Blume–Capel model on the simple cubic lattice, with J₁, J₂, J₃, J₄, h and D

The infinite simple cubic lattice consists of the integer points (x, y, z), with metric R² = x² + y² + z². Each site has a spin S = 0 or ±1, and H = Σ J SᵢSⱼ + Σ D Sᵢ² − Σ h Sᵢ, counting each pair once, with couplings labelled by symmetry class.

class | R² | example | pairs per site
1 | 1 | (0,0,0) to (1,0,0) | 3
2 | 2 | (0,0,0) to (1,1,0) | 6
3 | 3 | (0,0,0) to (1,1,1) | 4
4 | 4 | (0,0,0) to (2,0,0) | 3

Bound the ground-state energy per site, E₀, for (J₁, J₂, J₃, J₄, h, D) = (5, 3, −1, 1, 67, 19), (20, 4, 6, 12, 119, 60) and (5, 1, 1, −2, 49, −3).

With spatial averages M = ⟨S⟩, Q = ⟨S²⟩ and C = ⟨SᵢSⱼ⟩, the energy per site is E = 3J₁C₁ + 6J₂C₂ + 4J₃C₃ + 3J₄C₄ − hM + DQ. An inequality that holds in every state of a small cluster can be averaged over all the cluster's symmetry images. That makes it a linear constraint on these moments in any configuration, periodic or not. Below, a, b, c, … are the values on a cluster's sites, in order, and brackets give the classes of their pairs. Each step adds a constraint that the last optimum violates, and minimizes E again. The steps were picked from a wider search, with the final certificate known.

For (5, 3, −1, 1, 67, 19), E = −67M + 19Q + 15C₁ + 18C₂ − 4C₃ + 3C₄. Term by term, E ≥ −107 at the moments (M, Q, C₁, C₂, C₃, C₄) = (1, 0, −1, −1, 1, −1).
On the site a (0,0,0), the integer N = a has ⟨N⟩ = M and ⟨N²⟩ = Q, so N(N−1) ≥ 0 gives L₁ = −M + Q ≥ 0. It was −1 at the last optimum; now linear programming gives E ≥ −88 at (1, 1, −1, −1, 1, −1).
On (0,0,0), (1,1,0) [in class 2], (a+b−1)(a+b−2) ≥ 0 gives L₂ = 1 − 3M + Q + C₂ ≥ 0. It was −2; now E ≥ −52 at (1, 1, −1, 1, 1, −1).
On (0,0,0), (1,0,0) [in class 1], (a+b−1)(a+b−2) ≥ 0 gives L₃ = 1 − 3M + Q + C₁ ≥ 0. It was −2; now E ≥ −130/3 at (1/3, 1, −1, −1, 1, −1).
On the sites of L₂, (a+b)(a+b−1) ≥ 0 gives L₄ = −M + Q + C₂ ≥ 0. It was −1/3; now E ≥ −38 at (1/2, 1, −1/2, −1/2, 1, −1).
On (0,0,0), (2,0,0) [in class 4], (a+b)(a+b−1) ≥ 0 gives L₅ = −M + Q + C₄ ≥ 0. It was −1/2; now E ≥ −73/2 at (1/2, 1, −1/2, −1/2, 1, −1/2).
On the triangle a (0,0,0), b (2,0,0), c (1,1,1) [ac, bc in class 3; ab in 4], (a+b−c)(a+b−c−1) ≥ 0 gives L₆ = −M + 3Q − 4C₃ + 2C₄ ≥ 0. It was −5/2; now E ≥ −34 at (1/2, 1, −1/2, −1/2, 3/8, −1/2).
On the square a (0,0,0), b (1,0,0), c (0,1,0), d (1,1,0) [ab, ac, bd, cd in 1; ad, bc in 2], N = a+b+c+d has ⟨N⟩ = 4M and ⟨N²⟩ = 4Q + 8C₁ + 4C₂, so (N−2)(N−3) ≥ 0 gives L₇ = 3 − 10M + 2Q + 4C₁ + 2C₂ ≥ 0. It was −3; now E ≥ −91/4 at (1/2, 1, 1/4, −1/2, 3/8, −1/2).
On the regular tetrahedron a (0,0,0), b (1,1,0), c (1,0,1), d (0,1,1) [all pairs in class 2], N = a+b+c+d has ⟨N⟩ = 4M and ⟨N²⟩ = 4Q + 12C₂, so (N−2)(N−3) ≥ 0 gives L₈ = 3 − 10M + 2Q + 6C₂ ≥ 0. It was −3; now E ≥ −85/4 at (7/8, 1, 5/8, 5/8, 15/32, −1/8).
On a (0,0,0), b (1,0,0), c (0,1,0), d (1,1,0), e (0,0,1) [ab, ac, ae, bd, cd in 1; ad, bc, be, ce in 2; de in 3], N = a+b+c+d+e has ⟨N⟩ = 5M and ⟨N²⟩ = 5Q + 10C₁ + 8C₂ + 2C₃, so (N−3)(N−4) ≥ 0 gives L₉ = 12 − 35M + 5Q + 10C₁ + 8C₂ + 2C₃ ≥ 0. It was −23/16; now E ≥ −81/4 at (3/4, 3/4, 1/2, 1/2, 3/4, 3/4).
The certificate is E + 81/4 = (7/2)L₁ + (3/2)L₂ + (3/2)L₆ + (5/4)L₇ + L₈ + L₉, in which no term is negative. From above, a search of periodic cells suggests S = 0 at (0,0,0); otherwise S = +1, with periods (1,1,1), (1,−1,1), (−1,1,1) (4-site cell). Per cell SᵢSⱼ sums to 6 over 12, 12 over 24, 12 over 16 and 9 over 12 pairs, which matches the optimum, so E₀ = −81/4.
Relative to the ordering energy (a uniformly random configuration’s energy minus this one’s), 38/3 + 81/4 = 395/12, the gap went 264%, 206%, 96%, 70%, 54%, 49%, 42%, 7.6%, 3.0%, 0, and dropping one constraint reopens it to 1.4% (L₁), 9.9% (L₆), 2.1% (L₇), 3.8% (L₈) or 3.0% (L₉). Dropping just L₂ costs nothing. For general couplings the multipliers are (6J₁ + 12J₂ + 28J₃ + 27J₄ − 2h + 4D)/2 on L₁, (3h − 12J₁ − 24J₂ − 36J₃ − 45J₄ − 3D)/2 on L₂, 3J₄/2 on L₆, (3J₁ − 20J₃ − 30J₄)/4 on L₇, (3J₁ + 12J₂ + 8J₃ + 9J₄ − h + D)/4 on L₈ and 2J₃ + 3J₄ on L₉. Varying J₃ alone, the proof holds for −5/4 ≤ J₃ ≤ −11/12.

For (20, 4, 6, 12, 119, 60), E = −119M + 60Q + 60C₁ + 24C₂ + 24C₃ + 36C₄. With L₁ to L₉, E ≥ −613/8 at (−1/8, 0, −1, −1/8, −1, −1/8).
On the sites of L₃, (a+b)(a+b−1) ≥ 0 gives L₁₀ = −M + Q + C₁ ≥ 0. It was −7/8, but (−1/8, 7/8, −1, −1, −1, −1) still reaches −613/8.
On (0,0,0), (1,0,0), (2,0,0) [ab, bc in 1; ac in 4], (a+2b+c−1)(a+2b+c−2) ≥ 0 gives L₁₁ = 1 − 6M + 3Q + 4C₁ + C₄ ≥ 0. It was −5/8; now E ≥ −269/4 at (−1/8, 7/8, −27/32, −1, −1, −1).
On the tetrahedron a (−1,0,0), b (1,0,0), c (0,−1,1), d (0,1,1) [ac, ad, bc, bd in 3; ab, cd in 4], N = a+b+c+d has ⟨N⟩ = 4M and ⟨N²⟩ = 4Q + 8C₃ + 4C₄, so (N−1)(N−2) ≥ 0 gives L₁₂ = 1 − 6M + 2Q + 4C₃ + 2C₄ ≥ 0. It was −5/2; now E ≥ −163/3 at (−1/3, 2/3, −1, −1, −7/12, −1).
On the centred square a (0,−1,0), b (−1,0,0), c (0,0,0), d (1,0,0), e (0,1,0) [ac, bc, cd, ce in 1; ab, ad, be, de in 2; ae, bd in 4], N = a+b+2c+d+e has ⟨N⟩ = 6M and ⟨N²⟩ = 8Q + 16C₁ + 8C₂ + 4C₄, so (N−1)(N−2) ≥ 0 gives L₁₃ = 1 − 9M + 4Q + 8C₁ + 4C₂ + 2C₄ ≥ 0. It was −22/3; now E ≥ −41/3 at (1/3, 1/3, 0, 1/6, 1/12, 0).
The certificate is E + 41/3 = (10/3)L₁ + (31/3)L₅ + (16/3)L₁₀ + (5/3)L₁₁ + 6L₁₂ + 6L₁₃. Take S = +1 where x + y − z ≡ 0 mod 3; otherwise S = 0 (3-site cell). Per cell SᵢSⱼ sums to 0 over 9, 3 over 18, 1 over 12 and 0 over 9 pairs, which matches the optimum, so E₀ = −41/3.
Relative to the ordering energy, 40 + 41/3 = 161/3, the gap went 117%, 117%, 99.8%, 76%, 0, and dropping one constraint reopens it to 0.62% (L₁), 5.8% (L₅), 2.5% (L₁₀), 1.6% (L₁₁), 50% (L₁₂) or 76% (L₁₃). As C₂ = 1/6 + (2/3)L₁ − (1/12)L₅ − (1/3)L₁₀ − (5/12)L₁₁ + (1/4)L₁₃, any configuration within ε of E₀ has 1/6 − (1/4)ε ≤ C₂ ≤ 1/6 + (1/5)ε.

For (5, 1, 1, −2, 49, −3), E = −49M − 3Q + 15C₁ + 6C₂ + 4C₃ − 6C₄. With L₁ to L₁₃, E ≥ −188/5 at (13/20, 1, −1/20, 17/20, −11/40, 1).
On the sites of L₃, −a − b + ab ≥ −1 in all 3² states, so L₁₄ = 1 − 2M + C₁ ≥ 0. It was −7/20; now E ≥ −869/24 at (23/24, 1, 11/12, 7/8, 3/16, 1).
On the sites of L₂, −a − b + ab ≥ −1 in all 3² states, so L₁₅ = 1 − 2M + C₂ ≥ 0. It was −1/24; now E ≥ −36 at (1, 1, 1, 1, 1/4, 1).
On (0,0,0), (1,1,1) [in class 3], −a − b + ab ≥ −1 in all 3² states, so L₁₆ = 1 − 2M + C₃ ≥ 0. It was −3/4; now E ≥ −167/5 at (3/5, 1, 1/5, 1/5, 1/5, 1).
On the cube a (0,0,0), b (1,0,0), c (0,1,0), d (1,1,0), e (0,0,1), f (1,0,1), g (0,1,1), k (1,1,1) [ab, ac, ae, bd, bf, cd, cg, dk, ef, eg, fk, gk in 1; ad, af, ag, bc, be, bk, ce, ck, df, dg, ek, fg in 2; ak, bg, cf, de in 3], N = a+b+c+d+e+f+g+k has ⟨N⟩ = 8M and ⟨N²⟩ = 8Q + 24C₁ + 24C₂ + 8C₃, so (N−5)(N−6) ≥ 0 gives L₁₇ = 15 − 44M + 4Q + 12C₁ + 12C₂ + 4C₃ ≥ 0. It was −9/5; now E ≥ −133/4 at (3/4, 1, 1/2, 1/2, 1/2, 1).
The certificate is E + 133/4 = 14L₁₄ + 5L₁₅ + (11/3)L₁₆ + (1/12)L₁₇ + (10/3)(1 − Q) + 6(1 − C₄). Take S = −1 at (0,0,0); otherwise S = +1, with periods (2,0,0), (0,2,0), (0,0,2) (8-site cell). Per cell SᵢSⱼ sums to 12 over 24, 24 over 48, 16 over 32 and 24 over 24 pairs, which matches the optimum, so E₀ = −133/4.
Relative to the ordering energy, −2 + 133/4 = 125/4, the gap went 14%, 9.5%, 8.8%, 0.48%, 0, and dropping one constraint reopens it to 7.2% (L₁₄), 2.0% (L₁₅), 8.8% (L₁₆) or 0.48% (L₁₇). For general couplings the multipliers are h − 3J₁ − 12J₂ − 8J₃ on L₁₄, h − 6J₁ − 6J₂ − 8J₃ on L₁₅, (4J₃ + h − 6J₁ − 12J₂)/3 on L₁₆, (6J₁ + 12J₂ + 8J₃ − h)/12 on L₁₇, (6J₁ + 12J₂ + 8J₃ − h − 3D)/3 on (1 − Q) and −3J₄ on (1 − C₄). Varying h alone, the proof holds for 44 ≤ h ≤ 50. Above 50 the structure is beaten by S = +1 everywhere, with moments (1, 1, 1, 1, 1, 1).

The searches whose results were kept took 0.6 s.